A waveguide of width 4 with one bulge

x | 0 | 2 | 4 | 10 | 14 | 15 | 19 | 22
ceiling | 4 | 1 | 1 | 3 | 6 | 6 | 1 | −2
floor | 0 | −1 | −2 | −2 | −1 | −2 | −4 | −6

Two hard walls run straight between these heights, and level beyond them. Bound the eigenvalues λₙ of −∇² below the continuum.

Bounds are rounded outwards (lower ones down, upper ones up), and all levels with the potential V are rounded down. Gaps and percentages come from the printed numbers, and those over 300% keep two significant digits.

The continuum's edge is π²/16 = 0.6168503. A cross-section of width w costs at least V = π²/w², so the lowest level of −f″ + Vf is a lower bound. Trial states f(x) times the local transverse ground state instead see W = V + (π²(a² + ab + b²)/3 + (a − b)²/4)/w², where a and b are the floor's and ceiling's slopes. So every level of −f″ + Wf is an upper bound (Born–Huang).

x | w | a, b | Ww²
0 to 2 | 4 to 2 | −1/2, −3/2 | 25π²/12 + 1/4 = 20.81
2 to 4 | 2 to 3 | −1/2, 0 | 13π²/12 + 1/16 = 10.75
4 to 10 | 3 to 5 | 0, 1/3 | 28π²/27 + 1/36 = 10.26
10 to 14 | 5 to 7 | 1/4, 3/4 | 61π²/48 + 1/16 = 12.61
14 to 15 | 7 to 8 | −1, 0 | 4π²/3 + 1/4 = 13.41
15 to 19 | 8 to 5 | −1/2, −5/4 | 29π²/16 + 9/64 = 18.03
19 to 22 | 5 to 4 | −2/3, −1 | 46π²/27 + 1/36 = 16.84

At the energy edge − κ², the solution that decays on the left starts with f′/f = κ. By Sturm, a level lies lower exactly if f has a node or ends with f′/f < −κ. In unit steps, integrate with each step's least V at κ = 0.6, and with its largest W at κ = 0.43. The integration carries unrounded values.

to x | w there | least V | f′/f | largest W | f′/f
1 | 3 | 0.617 | 0.600 | 2.312 | 1.282
2 | 2 | 1.097 | 0.857 | 5.203 | 2.170
3 | 5/2 | 1.579 | 1.117 | 2.689 | 1.530
4 | 3 | 1.097 | 0.946 | 1.721 | 1.170
5 | 10/3 | 0.888 | 0.823 | 1.140 | 0.894
6 | 11/3 | 0.734 | 0.722 | 0.924 | 0.744
7 | 4 | 0.617 | 0.634 | 0.763 | 0.624
8 | 13/3 | 0.526 | 0.557 | 0.641 | 0.518
9 | 14/3 | 0.453 | 0.487 | 0.547 | 0.419
10 | 5 | 0.395 | 0.422 | 0.471 | 0.324
11 | 11/2 | 0.326 | 0.347 | 0.504 | 0.300
12 | 6 | 0.274 | 0.271 | 0.417 | 0.219
13 | 13/2 | 0.234 | 0.194 | 0.350 | 0.110
14 | 7 | 0.201 | 0.115 | 0.298 | −0.027
15 | 8 | 0.154 | 0.008 | 0.274 | −0.200
16 | 29/4 | 0.154 | −0.098 | 0.343 | −0.367
17 | 13/2 | 0.188 | −0.187 | 0.427 | −0.589
18 | 23/4 | 0.234 | −0.260 | 0.545 | −1.112
19 | 5 | 0.299 | −0.294 | 0.721 | node
20 | 14/3 | 0.395 | −0.225 | 0.773 | –
21 | 13/3 | 0.453 | −0.051 | 0.897 | –
22 | 4 | 0.526 | 0.205 | 1.053 | –

The first ends above −0.6 with no node, so no level is below 0.2568. The second has a node, so λ₁ ≤ 0.4320. These and finer steps give these levels, where with V only the first is a bound:

step | levels with V | with W
1 | 0.2616, 0.4467, 0.5970 | 0.4253
1/4 | 0.2767, 0.4680, 0.61313 | 0.3975, 0.61298
1/32 | 0.2817, 0.4746, 0.616181 | 0.3903, 0.6036

Cutting off a lead 1.5 widths down with a Robin wall of coefficient κ leaves a tail that costs at least its threshold minus κ². So λₙ is at least the smaller of that and the cut region's n-th level, which finite elements bound by Lehmann–Goerisch. The same functions, with tails that decay at the rate κ, give upper bounds. Binding is the edge minus the upper bound.

n | κ | lower | upper | binding/edge | gap/binding
1 | 0.5054 | 0.361332 | 0.361335 | 41.4% | 0.0012%
2 | 0.2124 | 0.571722 | 0.571724 | 7.32% | 0.0044%

Neumann cuts at x = 0 and 22 leave level 3 at or above 0.6955, so exactly two levels lie below the edge. Of the binding energies of the first two, in steps of 1/32, V gives 131% and 320%, and W gives 89% and 29%. The stepped V also has one spurious level.